Driven two-mode Jaynes–Cummings model: bounds on ⟨σz⟩

A doublet (σz = ±1, σ₊ = σ₋† = |↑⟩⟨↓|) couples to untruncated oscillators a and b. In units of a's quantum,
H = a†a + 0.75b†b + 1.5σz + 0.4(abσ₊ + a†b†σ₋) + (σ₊ + σ₋).
Enclose ⟨σz⟩ in the lowest of the states that H connects to |0,0,↓⟩ (no quanta in a, none in b).

Bounds are rounded outwards (lower ones down, upper ones up), and pivots are rounded down. Widths come from the printed numbers.

abσ₊ annihilates |0,0,↓⟩, and σ₊ and a†b†σ₋ alternately generate |0,0,↓⟩, |0,0,↑⟩, |1,1,↓⟩, |1,1,↑⟩, |2,2,↓⟩, …. In this chain d(n) = ⟨n|H|n⟩ and β(n) = ⟨n−1|H|n⟩², counting sites from 0.
|j,j,↓⟩: d(2j) = j + 0.75j − 1.5 = 1.75j − 1.5, β(2j) = 0.16j².
|j,j,↑⟩: d(2j+1) = j + 0.75j + 1.5 = 1.75j + 1.5, β(2j+1) = 1.
Thus d = −1.5, 1.5, 0.25, 3.25, 2, 5, 3.75, 6.75, … and β = 0, 1, 0.16, 1, 0.64, 1, 1.44, 1, ….

The lowest state is a trial state for H + εσz, whose lowest level therefore obeys E(ε) ≤ E(0) + ε⟨σz⟩. So E(0) is needed from above, and E(±ε) from below. The state ψ = (100, −31, 7, −1) has Σψ² = 11011 and Σdψ² = −15000 + 1441.5 + 12.25 + 3.25 = −13543, and the links subtract 2(3100√1 + 217√0.16 + 7√1) ≥ 6387.6, so ⟨H⟩ ≤ (−13543 − 6387.6)/11011 ≤ −1.81. Its own value of σz, (−10000 + 961 − 49 + 1)/11011 ≈ −0.825, is no bound.

For ε = 0.05, d(2j) = 1.75j − 1.55 and d(2j+1) = 1.75j + 1.55. For any weight q > 0, a link can lower the energy by at most qψ(n)² + (β/q)ψ(n−1)², by a completed square. So H ≥ diag R, with R(n) = d(n) − q(n) − β(n+1)/q(n+1) and q(0) = 0. The weights q(2j) = 1.6j and q(2j+1) = 4 give
R(2j) = 1.75j − 1.55 − 1.6j − 0.25 = 0.15j − 1.8,
R(2j+1) = 1.75j + 1.55 − 4 − 0.1(j+1) = 1.65j − 2.55.
Beyond site 3, R(n) ≥ R(4) = −1.5 ≥ x = −1.8518, so there the pivots of H − x, eliminated inwards by p(n) = d(n) − x − β(n+1)/p(n+1), are at least q(n). From q(4) = 3.2, rounding down:
p(3): 5.1518 − 0.64/3.2 → 4.9518
p(2): 2.0518 − 1/4.9518 → 1.8498
p(1): 3.4018 − 0.16/1.8498 → 3.3153
p(0): 0.3018 − 1/3.3153 → 0.0001
All are positive, so E(0.05) ≥ −1.8518.

For ε = −0.05, d(2j) = 1.75j − 1.45 and d(2j+1) = 1.75j + 1.45. The same q gives R(2j) = 0.15j − 1.7 and R(2j+1) = 1.65j − 2.65. Beyond site 3, R(n) ≥ R(4) = −1.4 ≥ x = −1.7693, and from q(4) = 3.2:
p(3): 4.9693 − 0.64/3.2 → 4.7693
p(2): 2.0693 − 1/4.7693 → 1.8596
p(1): 3.2193 − 0.16/1.8596 → 3.1332
p(0): 0.3193 − 1/3.1332 → 0.0001
So E(−0.05) ≥ −1.7693.

Hence ⟨σz⟩ ≥ (−1.8518 + 1.81)/0.05 = −0.836 and ⟨σz⟩ ≤ (−1.81 + 1.7693)/0.05 = −0.814. With more digits in the energies:
last site kept | ε | lower | upper | width/range of σz
1 | ±0.1 | −0.92 | −0.72 | 0.10
1 | ±0.01 | −1.69 | 0.04 | 0.87
1 | ±0.001 | −9.5 | 7.8 | 8.7
3 | ±0.1 | −0.834 | −0.815 | 0.0095
3 | ±0.01 | −0.8291 | −0.8206 | 0.0043
3 | ±0.001 | −0.858 | −0.791 | 0.034
7 | ±0.1 | −0.834 | −0.815 | 0.0095
7 | ±0.01 | −0.8258 | −0.8239 | 9.5e-4
7 | ±0.001 | −0.82497 | −0.82477 | 1.0e-4

The curvature −E″(0) ≈ 0.18 adds about 0.18|ε| to the width at small ε, while errors in the energies are divided by |ε|. From the row with last site 7 and ε = ±0.001, −0.82497 ≤ ⟨σz⟩ ≤ −0.82477.